The best order of 6 unequal ions in a linear harmonic trap

6 classical particles move on the x axis: 1 of kind A (charge q = 1, trap energy 0.5x²), 4 of kind B (charge q = 1, trap energy x²) and 1 of kind C (charge q = 3, trap energy x²). A pair at distance r adds qq′/r. Find the order in the ground state, and enclose its energy E₀.

Bounds, including the cost of other orders, are rounded outwards (lower ones down, upper ones up), and the closest rival's energy down and its slack up. Percentages come from the printed bounds.

Clusters first. Write each trap energy as kx²/2. The k total 11, so Lagrange's identity bounds the trap energy below by Σ_pairs kk′r²/22, and each pair can be minimized alone.
pair | number | energy | best r | minimum
AB | 4 | (1/11)r² + 1/r | 1.765 | 0.8498
AC | 1 | (1/11)r² + 3/r | 2.546 | 1.7676
BB | 6 | (2/11)r² + 1/r | 1.401 | 1.0706
BC | 4 | (2/11)r² + 3/r | 2.021 | 2.2270
So E₀ ≥ 20.49. The sum of a triple's three such pair energies has the minimum (certified as below) ABB 2.984 (×6), ABC 5.016 (×4), BBB 3.584 (×4), BBC 5.901 (×6). Each pair lies in 4 triples, and dividing the total by 4 gives E₀ ≥ 21.92. The 15 clusters of 4, divided by 6, give 22.99. The 6 clusters of 5, divided by 4, give 23.84.

In a fixed order each pair energy is convex in x′ − x, so it lies above its tangent at trial positions, a constant force qq′/r². The particles then decouple. With G the net force on one from the others, minimizing kx²/2 − Gx gives E ≥ E_trial − Σ (kx − G)²/(2k) for that whole order. Take ABBBBC at −2.1, −1.2, −0.5, 0.1, 0.7, 1.9. For each later particle, a row gives the distance, the pair energy and the force on that particle.
A₁ | 0.9, 1.111, 1.235 | 1.6, 0.625, 0.391 | 2.2, 0.455, 0.207 | 2.8, 0.357, 0.128 | 4, 0.75, 0.188
B₂ | 0.7, 1.429, 2.041 | 1.3, 0.769, 0.592 | 1.9, 0.526, 0.277 | 3.1, 0.968, 0.312
B₃ | 0.6, 1.667, 2.778 | 1.2, 0.833, 0.694 | 2.4, 1.25, 0.521
B₄ | 0.6, 1.667, 2.778 | 1.8, 1.667, 0.926
B₅ | 1.2, 2.5, 2.083
particle | G | kx | slack
A₁ | −2.149 | −2.1 | 0.0012
B₂ | −1.987 | −2.4 | 0.043
B₃ | −1.561 | −1 | 0.079
B₄ | −0.127 | 0.2 | 0.027
B₅ | 1.794 | 1.4 | 0.039
C₆ | 4.03 | 3.8 | 0.013
The rows' pair energies sum to 3.298 + 3.692 + 3.75 + 3.334 + 2.5, and the trap adds 8.005. The minimum for ABBBBC is therefore in [24.37, 24.58].

trial for ABBBBC | lower | upper | gap/E₀
equal spacing 0.8 from −2.2, matched to the equilibrium | 16.6 | 25.7 | 37%
equilibrium rounded to 0.1 | 24.37 | 24.58 | 0.86%
equilibrium rounded to 0.01 | 24.5499 | 24.5550 | 0.021%
equilibrium rounded to 0.001 | 24.554443 | 24.554480 | 0.00015%
Measured from the final upper bound, the cluster bounds leave 17%, 11%, 6.4% and 2.9%.

The closest rival, BABBBC, taken at −1.79, −1.14, −0.48, 0.12, 0.76, 1.97, has the unbalanced forces −0.01, −0.006, −0.09, 0.124, −0.046, 0.008, so it can't go below its energy less its slack, 25.733 − 0.007 = 25.726. Certifying all 15 orders (up to reflection) at their equilibria, in interval arithmetic, took 0.02 s.
rank | order | spacings | E, at least
1 | ABBBBC | 0.92, 0.65, 0.61, 0.64, 1.22 | 24.554476
2 | BABBBC | 0.65, 0.66, 0.61, 0.64, 1.21 | 25.73
3 | BBBBAC | 0.70, 0.62, 0.60, 0.67, 1.15 | 25.90
4 | BBABBC | 0.68, 0.59, 0.60, 0.63, 1.21 | 26.21
5 | BBBABC | 0.69, 0.61, 0.60, 0.61, 1.20 | 26.27
6 | ACBBBB | 1.20, 1.04, 0.62, 0.62, 0.70 | 26.35
7 | ABBBCB | 0.92, 0.65, 0.62, 0.97, 0.95 | 27.03
8 | ABCBBB | 0.92, 0.92, 0.92, 0.62, 0.69 | 27.78
9 | ABBCBB | 0.91, 0.65, 0.90, 0.89, 0.69 | 27.98
10 | BABBCB | 0.64, 0.66, 0.61, 0.97, 0.95 | 28.25
11 | BBABCB | 0.68, 0.58, 0.61, 0.96, 0.94 | 28.78
12 | BBBACB | 0.69, 0.60, 0.60, 0.95, 0.93 | 28.89
13 | BACBBB | 0.63, 0.94, 0.91, 0.62, 0.69 | 29.13
14 | BABCBB | 0.63, 0.66, 0.90, 0.89, 0.69 | 29.25
15 | BBACBB | 0.67, 0.58, 0.90, 0.88, 0.68 | 29.83
The first equilibrium's energy is at most 24.554477. So 24.554476 ≤ E₀ ≤ 24.554477, and the ground state is ABBBBC. Any inequivalent order costs at least 1.1 more, about 4.5% of E₀.